Spin conditions in density-matrix bounds: BeN⁺, (6e, 8o)

The bond length is set to 1.61 Å. H is the Coulomb Hamiltonian of 6 electrons in the 8 natural orbitals of a CASSCF/cc-pVDZ solution, averaged equally over ³A₂ and ¹A₂, with 2 inner orbitals (2 a₁) kept full. This finite model is defined by its integrals in double precision, and its lower bounds say nothing about the continuum.

Orbitals (C2v labels; main atomic weights; outer means beyond the valence shells):
1 (a₁): N 2sσ
2 (a₁): σ; N 2p 79%, Be 2s 14%
3 (b₁), 4 (b₂): N 2pπ
5 (a₁): σ*; Be 2s 45%, N 2p 17%, non-valence 29%
6 (b₁), 7 (b₂): Be 2pπ
8 (a₁): partly outer N sσ

The determinant Φ with occupations |22110000⟩ and unpaired spins up lies at −68.6654 hartree. E is H's lowest triplet eigenvalue, in millihartree (mEh) from there, and −E will be called the correlation energy. How much does each way of imposing the spin tighten the lower bound, and can the bounds order the triplet and the singlet of this H?

Energy bounds are rounded outwards (lower ones down, upper ones up). The gaps and percentages that follow come from the printed numbers.

⟨H⟩ is linear in the one- and two-electron density matrices (the moments), so its minimum under conditions that every state obeys is a lower bound, here certified in interval arithmetic. The minimizing moments are called the optimum. With annihilators a, occupations n = a†a and their total N, ⟨B†B⟩ ≥ 0 for any linear combination B of monomials aa (D), a†a† (Q) or a†a (G). For aaa (T1) or a†aa (T2), the three-electron terms cancel in ⟨B†B + BB†⟩ ≥ 0. T2′ is ⟨B†B + CC†⟩ ≥ 0, where C is of type a†aa and B adds single annihilators to it.

Full CI (384 ³A₂ functions) gives a state Ψ with the leading weights |22110000⟩ 0.955, |20112000⟩ 0.0075, |21011100⟩ 0.0070, |21101010⟩ 0.0070, |11111001⟩ 0.0031, |22000110⟩ 0.0027 and occupations 1.979, 1.957, 0.990, 0.990, 0.038, 0.017, 0.017, 0.011. Ψ proves E ≤ −82.537 and is numerically exact, so a lower bound's gap to that is its own slack. The lowest singlet (¹A₁, led by |22020000⟩ 0.477, |22200000⟩ 0.477) is at most −27.285, the lowest quintet (⁵A₂, led by |21111000⟩ 0.941, |21110001⟩ 0.016) is at most 342.3 and the lowest septet (⁷B₁, led by |11111010⟩ 0.931, |11110011⟩ 0.032) is at most 1040.8.

With only ⟨X(N − 6)⟩ = 0, for X = 1 or a†a, every spin is admitted. ⟨X(S_z − 1)⟩ = 0 admits every S ≥ 1. ⟨S²⟩ = 2 on spin-averaged moments admits mixtures, such as 2/3 singlet and 1/3 quintet (2/3×0 + 1/3×6 = 2). Those trial states give 2/3×(−27.285) + 1/3×342.3 ≈ 95.9, which is above E, so this mixture does no harm. One can also fix ⟨S²⟩ together with any S_z of the triplet. In the top component, S_z = 1, which is Ψ's and has 4 ↑ and 2 ↓ electrons, ⟨S₋S₊⟩ = 2 − 1×2 = 0, so ⟨XS₊⟩ = 0 as well.

Lower bounds on E, with gaps over the correlation energy (– was not run):
imposed | moments | DQG | DQG+T1 | DQG+T1+T2′ | seconds | ⟨S²⟩ at DQG
no spin | 352 | −112.0 (36%) | −103.5 (25%) | −84.192 (2.0%) | 0.09/0.2/1.3 | 2.03
S², averaged | 352 | −111.9 (36%) | −101.93 (23%) | −83.867 (1.6%) | 0.08/0.2/1.4 | 2.00
S_z = 1 alone | 876 | −92.32 (12%) | −86.78 (5.1%) | – | 0.5/1 | 2.04
S², S_z = 0 | 876 | −110.2 (34%) | −99.73 (21%) | – | 0.5/0.9 | 2.00
S², S_z = 1, S₊ | 876 | −91.64 (11%) | −86.70 (5.0%) | −82.789 (0.31%) | 0.6/1/8.6 | 2.00

The top component closes 69% of the averaged DQG gap.

With S_z = 1 alone, the DQG optimum breaks ⟨XS₊⟩ = 0 for X = a†₄↓a₄↑.
term of XS₊ | Ψ | that optimum
a†₁↑a†₄↓a₄↑a₁↓ | 0.000 | 0.000
a†₂↑a†₄↓a₄↑a₂↓ | 0.000 | 0.001
a†₃↑a†₄↓a₄↑a₃↓ | 0.001 | 0.005
n₄↓ − n₄↑n₄↓ | 0.001 | 0.008
a†₄↓a†₅↑a₅↓a₄↑ | 0.000 | 0.001
a†₄↓a†₆↑a₆↓a₄↑ | 0.000 | 0.000
a†₄↓a†₇↑a₇↓a₄↑ | 0.000 | 0.000
a†₄↓a†₈↑a₈↓a₄↑ | 0.000 | 0.000
sum | 0.002 (0 before rounding) | 0.015

Even in the top component, the DQG optimum violates T1, for example on orbitals 1 [N 2sσ], 3 [N 2pπ], 6 [Be 2pπ] and 8 [partly outer N sσ]. Take B₁ = a₈↑a₆↓a₆↑ and B₂ = a₆↑a₃↑a₁↓ (braces are anticommutators).
rounded mean of | Ψ | DQG
{B₁†, B₁} = n₆↑n₆↓n₈↑ + (1−n₆↑)(1−n₆↓)(1−n₈↑) = 1 − n₆↑ − n₆↓ − n₈↑ + n₆↑n₆↓ + n₆↑n₈↑ + n₆↓n₈↑ | 0.9793 | 0.9777
{B₂†, B₂} = n₁↓n₃↑n₆↑ + (1−n₁↓)(1−n₃↑)(1−n₆↑) | 0.0017 | −0.0002
{B₁†, B₂} = [n₆↑ + (1−n₆↑)]a†₆↓a†₈↑a₃↑a₁↓ = a†₆↓a†₈↑a₃↑a₁↓ | −0.0158 | −0.0279
The last column's −0.0002 for B₂ is already impossible, and the cross term makes it worse. For B = B₁ + 21B₂, ⟨B†B + BB†⟩ = 0.9777 − 441×0.0002 − 42×0.0279 = −0.2823, against 1.0654 in Ψ. Alone, this 2×2 block gains next to nothing.

There too, the DQG optimum violates T2, for example on orbitals 2 [σ], 3 [N 2pπ], 5 [σ*] and 6 [Be 2pπ]. Take B₁ = a†₃↑a₅↓a₃↓ and B₂ = a†₆↑a₃↓a₂↓.
rounded mean of | Ψ | DQG
{B₁†, B₁} = (1−n₃↑)n₃↓n₅↓ + n₃↑(1−n₃↓)(1−n₅↓) = n₃↑ − n₃↑n₃↓ − n₃↑n₅↓ + n₃↓n₅↓ | 0.9687 | 0.9583
{B₂†, B₂} = n₂↓n₃↓(1−n₆↑) + (1−n₂↓)(1−n₃↓)n₆↑ | 0.0058 | 0.0037
{B₁†, B₂} = [n₃↓ + (1−n₃↓)]a†₅↓a†₆↑a₃↑a₂↓ = a†₅↓a†₆↑a₃↑a₂↓ | −0.0650 | −0.0668
In the last column the cross term's size exceeds the Cauchy–Schwarz limit √(0.9583×0.0037) = 0.0595. For B = B₁ + 12B₂, ⟨B†B + BB†⟩ = 0.9583 + 144×0.0037 − 24×0.0668 = −0.1121, against 0.2439 in Ψ. Alone, this 2×2 block gains next to nothing.

With averaged moments, the DQG optimum violates T1, for example on orbitals 2 [σ] and 5 [σ*]. Take B₁ = a₅↓a₅↑a₂↑ and B₂ = a₅↑a₂↓a₂↑.
rounded mean of | averaged Ψ | DQG
{B₁†, B₁} = n₂↑n₅↑n₅↓ + (1−n₂↑)(1−n₅↑)(1−n₅↓) = 1 − n₂↑ − n₅↑ − n₅↓ + n₂↑n₅↑ + n₂↑n₅↓ + n₅↑n₅↓ | 0.0049 | 0.0279
{B₂†, B₂} = n₂↑n₂↓n₅↑ + (1−n₂↑)(1−n₂↓)(1−n₅↑) | 0.0030 | −0.0005
{B₁†, B₂} = −[n₂↑n₅↑ − (1−n₂↑)(1−n₅↑)]a†₅↓a₂↓ = (1 − n₂↑ − n₅↑)a†₅↓a₂↓ | 0.0002 | 0.0064
The last column's −0.0005 for B₂ is already impossible, and the cross term makes it worse. For B = B₁ − 3B₂, ⟨B†B + BB†⟩ = 0.0279 − 9×0.0005 − 6×0.0064 = −0.0150, against 0.0307 in the averaged Ψ.

The singlet is bounded with averaged moments and ⟨S²⟩ = 0. With the top component's bounds and the two trial energies, that encloses its height above the triplet.
conditions | singlet ≥ | at least | at most
DQG | −52.6 | −52.6 − (−82.537) = 29.937 | −27.285 − (−91.64) = 64.355
DQG+T1 | −46.24 | −46.24 − (−82.537) = 36.297 | −27.285 − (−86.70) = 59.415
DQG+T1+T2′ | −28.445 | −28.445 − (−82.537) = 54.092 | −27.285 − (−82.789) = 55.504
DQG proves that the triplet is the lower of the two in these orbitals, and the last rung pins the splitting to a width of 1.412, or 2.6% of the trial energies' difference.